Quantum free energy of scalar vibrations on the ruby lattice at T = 1/4

The infinite ruby lattice has sites A to F in each cell (r₁,r₂). The bonds are A–B, A–C, A–D(−1,0), A–E(0,−1), B–C, B–D, B–F(0,−1), C–E, C–F(−1,0), D–E, D–F, E–F and their translates, where a bare letter means cell 0. Each site has one displacement u, with mass 1. Bonds have energy ½κ(u − u′)², with κ = 1 on every bond. With ħ and Boltzmann's constant 1, bound W, the excess of the quantum over the classical free energy per mode.

Bounds are rounded outwards (lower ones down, upper ones up), and the gaps between them come from the printed numbers.

W is the mean of g = T ln(sinh y/y), y = 2√x, over the eigenvalues x = ω² of D, the matrix of force constants. As a sum of T ln(1 + x/ν²) over Matsubara frequencies ν, g(x) has derivatives of alternating sign. The largest absolute row sum of D is 8, so x ≤ 8.

Summing the squares in a row of Dᵏ gives the diagonal of D²ᵏ.
D²: 4² + 4×1² = 20; D⁴: 20² + 2×8² + 2×7² + 2×2² + 6×1² = 640; D⁶: 110² + 2×56² + 2×44² + 2×22² + 2×12² + 4×10² + 6×2² + 6×1² = 23930.

For k = 0, 1, …, the moments mₖ = ⟨xᵏ⟩ begin 1, 4, 20, 110, 640, 3864, 23930, 150896. The means of (8 − x)xᵏ begin 4, 12, 50, 240, 1256, 6982.

A Gauss, Radau or Lobatto rule replaces the spectrum by a few weighted nodes with the same moments up to order K, fixing none, one or both ends of x's range as nodes. The others are the roots of a polynomial that is orthogonal under the weight which vanishes at those ends. The rule integrates a Hermite interpolant of g, whose remainder has one sign, so rules with a node at 0 give lower bounds and the others upper bounds.
K = 1: Lobatto gives (1/2) g(0) + (1/2) g(8), so W ≥ 0.403.
   Gauss gives g(4), so W ≤ 0.481.
K = 2: Radau gives (1/5) g(0) + (4/5) g(5), so W ≥ 0.456.
   Radau gives (4/5) g(3) + (1/5) g(8) ≈ 0.306 + 0.162, so W ≤ 0.468.
K = 3: Lobatto gives (7/50) g(0) + (432/575) g(25/6) + (5/46) g(8) ≈ 0 + 0.3723 + 0.0878, so W ≥ 0.4601.
   Gauss, from the roots of 2x² − 15x + 20, gives 0.4380 g((15 − √65)/4) + 0.5620 g((15 + √65)/4) ≈ 0.1059 + 0.3569, so W ≤ 0.4628.
K = 4: Radau, from the roots of 2x² − 18x + 35, gives (3/35) g(0) + 0.4916 g((9 − √11)/2) + 0.42268 g((9 + √11)/2) ≈ 0 + 0.17965 + 0.28192, so W ≥ 0.46157.
   Radau, from the roots of 14x² − 90x + 95, gives 0.33403 g((45 − √695)/14) + 0.61062 g((45 + √695)/14) + (15/271) g(8) ≈ 0.06416 + 0.35335 + 0.04471, so W ≤ 0.46222.
K = 5: Lobatto, from the roots of 95x² − 768x + 1300, gives (367/5200) g(0) + 0.41104 g(2.4129) + 0.489052 g(5.67134) + (145/4944) g(8) ≈ 0 + 0.131326 + 0.306738 + 0.023689, so W ≥ 0.46175.
   Gauss, from the roots of 15x³ − 164x² + 480x − 290, gives 0.20303 g(0.81340) + 0.47150 g(3.7054) + 0.32547 g(6.4145) ≈ 0.02504 + 0.21315 + 0.22374, so W ≤ 0.46193.
K = 6: Radau, from the roots of 145x³ − 1770x² + 6302x − 6035, gives (277/6035) g(0) + 0.2409667 g(1.538977) + 0.4302026 g(4.147899) + 0.2829318 g(6.520021) ≈ 0 + 0.0525449 + 0.2124548 + 0.1968566, so W ≥ 0.461856.
   Radau, from the roots of 367x³ − 3754x² + 10082x − 5341, gives 0.176684 g(0.699474) + 0.4366584 g(3.387535) + 0.3745951 g(6.141873) + 0.0120629 g(8) ≈ 0.0189594 + 0.1838409 + 0.2493541 + 0.0097433, so W ≤ 0.461898.

Gaps are relative to the last row's midpoint, W ≈ 0.462, and K = 9 is skipped.
K | W ≥ | W ≤ | gap/W
6 | 0.461856 | 0.461898 | 0.0091%
7 | 0.461868 | 0.461882 | 0.0030%
8 | 0.4618749 | 0.4618786 | 0.00080%
10 | 0.46187646 | 0.46187676 | 6.5×10⁻⁵%
These rules and 20 exact moments took 0.09 s. The Wigner–Kirkwood series begins 2/3 − 4/9 + 352/567 − 1024/945 ≈ −0.2406, with growing terms from the second on. Over a range of T, K = 8 gives:
T | W ≥ | W ≤
1 | 0.160269 | 0.160270
1/2 | 0.291441 | 0.291442
1/4 | 0.461874 | 0.461879
1/8 | 0.62319 | 0.62336
1/16 | 0.74554 | 0.74644

The derivatives of √x and ln x alternate too, so the K = 10 rules put the zero-point energy per mode at 0.9535 ≤ ⟨ω⟩/2 ≤ 0.9558. For the classical free energy T⟨ln(ω/T)⟩ they give only the upper bound 0.4914, since the lower rule has a node at ω = 0.